Bottom of the lowest band, from local energies, in a simple cubic lattice with space group P23

A particle in the infinite continuum has H = −∇² + V, where

V = 0.1 C₁ + 0.2 C₂ + 0.05 C₃
C₁ = cos x + cos y + cos z
C₂ = sin x sin y sin z
C₃ = cos(2x + z) + cos(2x − z) + cyclic

Lengths are in units of a/2π and energies of (2πħ/a)²/2m, for a cube of side a. Reciprocal vectors G = (h, j, l) have integer entries, and |G|² = h² + j² + l². Bound the least energy E₀, which is measured from V's mean. “+ cyclic” adds the two images, under x → y → z → x, of all the terms before it in its sum.

Bounds and percentage ranges are rounded outwards (lower limits down, upper ones up). Percentages come from the printed numbers.

Term by term V ≥ −(0.1×3 + 0.2×1 + 0.05×6) = −0.8, and subdividing the cell proves V ≥ v = −0.601. To improve on E₀ ≥ −0.601, write H = (∇ + ∇S)†·(∇ + ∇S) + ε, with S real and periodic. Here ε = V + ∇²S − |∇S|² is the local energy of exp(−S). The first term is nonnegative and annihilates exp(−S), so min ε ≤ E₀ ≤ max ε (Barta).

Build S from C₁, C₂ and C₃. Each symmetrized wave C below has −∇²C = tC, so its coefficient in ∇Cᵢ·∇Cⱼ is that in CᵢCⱼ times (tᵢ + tⱼ − t)/2.

wave | t | size at most
C₁ | 1 | 3
C₂ | 3 | 1
C₃ | 5 | 6
C₄ = cos(x + y) + cos(x − y) + cyclic | 2 | 6
C₅ = cos 2x + cos 2y + cos 2z | 4 | 3
C₆ = cos 2x cos y cos z + cyclic | 6 | 3
C₇ = sin 2x sin y sin z + cyclic | 6 | 3
C₈ = cos(2x + 2y) + cos(2x − 2y) + cyclic | 8 | 6
C₉ = cos(3x + z) + cos(3x − z) + cyclic | 10 | 6
C₁₀ = cos 2x cos 2y cos 2z | 12 | 1
C₁₁ = cos 3x cos 2y cos z + cyclic | 14 | 3
C₁₂ = sin 3x sin y sin 2z + cyclic | 14 | 3
C₁₃ = cos 4x + cos 4y + cos 4z | 16 | 3
C₁₄ = cos(4x + 2z) + cos(4x − 2z) + cyclic | 20 | 6

C₁² = 3/2 + C₄ + (1/2) C₅, so |∇C₁|² = 3/2 − (1/2) C₅
C₁C₂ = (1/2) C₇, so ∇C₁·∇C₂ = −(1/2) C₇
C₁C₃ = (1/2) C₄ + C₅ + 2 C₆ + (1/2) C₈ + (1/2) C₉, so ∇C₁·∇C₃ = C₄ + C₅ − (1/2) C₈ − C₉
C₂² = 1/8 − (1/8) C₅ + (1/16) C₈ − (1/8) C₁₀, so |∇C₂|² = 3/8 − (1/8) C₅ − (1/16) C₈ + (3/8) C₁₀
C₂C₃ = −(1/2) C₇ + (1/2) C₁₂, so ∇C₂·∇C₃ = −(1/2) C₇ − (3/2) C₁₂
C₃² = 3 + C₅ + 4 C₆ + 4 C₁₁ + C₁₃ + (1/2) C₁₄, so |∇C₃|² = 15 + 3 C₅ + 8 C₆ − 8 C₁₁ − 3 C₁₃ − (5/2) C₁₄

For S = s₁C₁ + s₂C₂ + s₃C₃, ε has mean −1.5 s₁² − 0.375 s₂² − 15 s₃², and its terms include C₁ times 0.1 − s₁, C₂ times 0.2 − 3 s₂ and C₃ times 0.05 − 5 s₃.

The coefficients 0.1, 1/15 and 0.01 would make ∇²S cancel V. Tuned for a term-by-term estimate, S = 0.1 C₁ + 0.067 C₂ + 0.01 C₃ gives
ε = −0.018183375 − 0.001 C₂ − 0.002 C₄ + 0.003261125 C₅ − 0.0008 C₆ + 0.00737 C₇ + 0.0012805625 C₈ + 0.002 C₉ − 0.001683375 C₁₀ + 0.0008 C₁₁ + 0.00201 C₁₂ + 0.0003 C₁₃ + 0.00025 C₁₄.
The waves add up to at most 0.07950 in size, so E₀ ≥ −0.0977.

Tuned for the true minimum, S = 0.096 C₁ + 0.059 C₂ + 0.011 C₃ gives
ε = −0.016944375 + 0.004 C₁ + 0.023 C₂ − 0.005 C₃ − 0.002112 C₄ + 0.002568125 C₅ − 0.000968 C₆ + 0.006313 C₇ + 0.0012735625 C₈ + 0.002112 C₉ − 0.001305375 C₁₀ + 0.000968 C₁₁ + 0.001947 C₁₂ + 0.000363 C₁₃ + 0.0003025 C₁₄.
At (π/2, π/2, 3π/2), ε ≈ −0.0394, and subdivision proves −0.0446 ≤ ε ≤ 0.019 everywhere.

Since min ε is concave in S, it can be maximized numerically, and then proved by subdivision. The listed waves join S in order of their terms' sizes in the last ε above. The shortfall is measured from the upper end of −0.018197 ≤ E₀ ≤ −0.018196, which Ritz's method and a Schur complement give in 548 fully symmetric functions (the ground state is positive, so it has that symmetry).

waves in S | rounded coefficients of C₁, C₂, C₃ | E₀ ≥ | relative shortfall | time
C₁, C₂ and C₃ | 0.095, 0.058, 0.011 | −0.0434 | 139% | 0.1 s
+ C₄, C₇ | 0.099, 0.065, 0.0098 | −0.0272 | 49% | 0.4 s
+ C₅, C₈, C₉ | 0.100, 0.067, 0.0100 | −0.0217 | 19% | 3.4 s
+ C₆, C₁₀, C₁₁, C₁₂, C₁₃, C₁₄ | 0.10, 0.067, 0.010 | −0.01894 | 4.1% | 0.7 s
+ 14 more from the previous row's ε | 0.100, 0.067, 0.0100 | −0.01843 | 1.3% | 0.95 s

Add one wave to C₁, C₂ and C₃ and optimize again, for six of the eleven others. C₄ with a rounded coefficient of −0.0034 gives E₀ ≥ −0.0326 (removing 43% of the shortfall), C₅ with 0.0011 gives −0.0416 (7.1%), C₇ with 0.0014 gives −0.0318 (46%), C₉ with 0.00041 gives −0.0329 (42%) and C₁₂ with 0.00037 gives −0.0413 (8.3%). C₈ removes little or nothing.

Second-order perturbation theory gives −0.1²×(3/2)/1 − 0.2²×(1/8)/3 − 0.05²×3/5 ≈ −0.0181667, which is provably too high, by 0.16% to 0.17% of |E₀|.